Saturation field of competing exchange on a bond-depleted face-centred cubic lattice, J = (1, −1, 1)

Spins 1/2 sit on an infinite face-centred cubic lattice with 1/2 of its bonds removed. Its 3D cell has two sites (A1, A2), and A1(1,0,−1) is A1 shifted by (1,0,−1) cells. Each cell's six bonds form three symmetry classes:
class 1, J₁ = 1: A1–A1(1,0,−1), A2–A2(1,0,−1) (making chains)
class 2, J₂ = −1: A1–A1(1,0,0), A2–A2(0,0,1) (making chains)
class 3, J₃ = 1: A1–A2, A1–A2(0,1,−1) (making chains)
H = Σ J Sᵢ·Sⱼ − h Σ Sᶻᵢ counts each bond once, with ħ = 1. Bound h*, the least h at which the fully polarized state is a ground state.

Bounds are rounded outwards (lower ones down, upper ones up). Gaps come from the printed bounds.

Let p₁, p₂, p₃ average the singlet projector Π = 1/4 − S·S by class, and n average ν = 1/2 − Sᶻ. A cell's energy exceeds the polarized state's by −2p₁ + 2p₂ − 2p₃ + 2hn. Since 0 ≤ Πᵢⱼ ≤ νᵢ + νⱼ, and the antiferromagnetic couplings sum to 4 at A1, h* ≤ 4.

Give a magnon, or one flipped spin, the amplitudes u = 5, −2 on A1, A2, changing sign with each step along the second or third axis. A bond's Π is then (Δu)²/2, and by class Σ(Δu)² is 4² + 10² = 116, 16 and 2 × 7² = 98. So h* ≥ (116 − 16 + 98)/(2 × 29) = 99/29 > 3.413.

This optimized state lies below the polarized one for h under its entry, by interval arithmetic.
state | h* ≥
one magnon, with Bloch phases (0°, 180°, 180°) per cell | 3.414
A search for compact bound states of two, three or four magnons found none that beats one magnon.

Spread the coefficients of −2p₁ + 2p₂ − 2p₃ + 2hn over a cluster to make an operator W, perhaps with added terms whose weights cancel over equivalent places. If W ≥ 0, then summing its symmetry copies shows that no state lies below the polarized one, so h* ≤ h. Here is one of 38 clusters tried with tuned weights, the best trade-off of bound and simplicity in its size range:
I, a pentagon with two of its 18 neighbours: A1, A2, A2(0,0,1), A1(0,0,1), A1(1,0,0), A2(1,0,0), A2(1,0,−1)
The table has the best h at which a search by Newton's method certified each, to 0.001, with the number of free weights in brackets.
cluster | sites | equal weights | tuned weights | added pair terms | added three-site terms | gap relative to 3.414 | seconds
I | 7 | 4.150 | 3.473 (12) | 3.415 (36) | 3.415 (92) | 0.029% | 0.7

At h = 3.48, number the sites of I from 1 to 7 and share out these weights evenly:
Π, class 1, total −2: −0.62 over 2–7; −0.6 over 3–6; −0.78 over 4–5
Π, class 2, total 2: 1 over 1–5; 0.69 over 2–3; 0.31 over 6–7
Π, class 3, total −2: −1 over 1–2; −0.39 over 3–4; −0.61 over 5–6
ν, total 6.96: 0.76 over 1; 1.41 over 2; 0.85 over 3; 1.1 over 4; 1.18 over 5; 1.09 over 6; 0.57 over 7
With 1 to 6 flipped spins, W's lowest levels are 0.00021, 0.013, 0.45, 0.96, 2.6, 4.7, and no other sector of flipped spins goes below the least of them. Interval Cholesky factorization proves W ≥ 0.00020 outside the polarized state, where it vanishes, so h* ≤ 3.48. The table's 3.473 comes from a separate certificate at that h, with the weights tuned to seven decimals.

The best upper bound is the table's entry for I with added pair terms, whose certificate isn't printed. So 3.414 ≤ h* ≤ 3.415. The two sides are only 0.001 apart.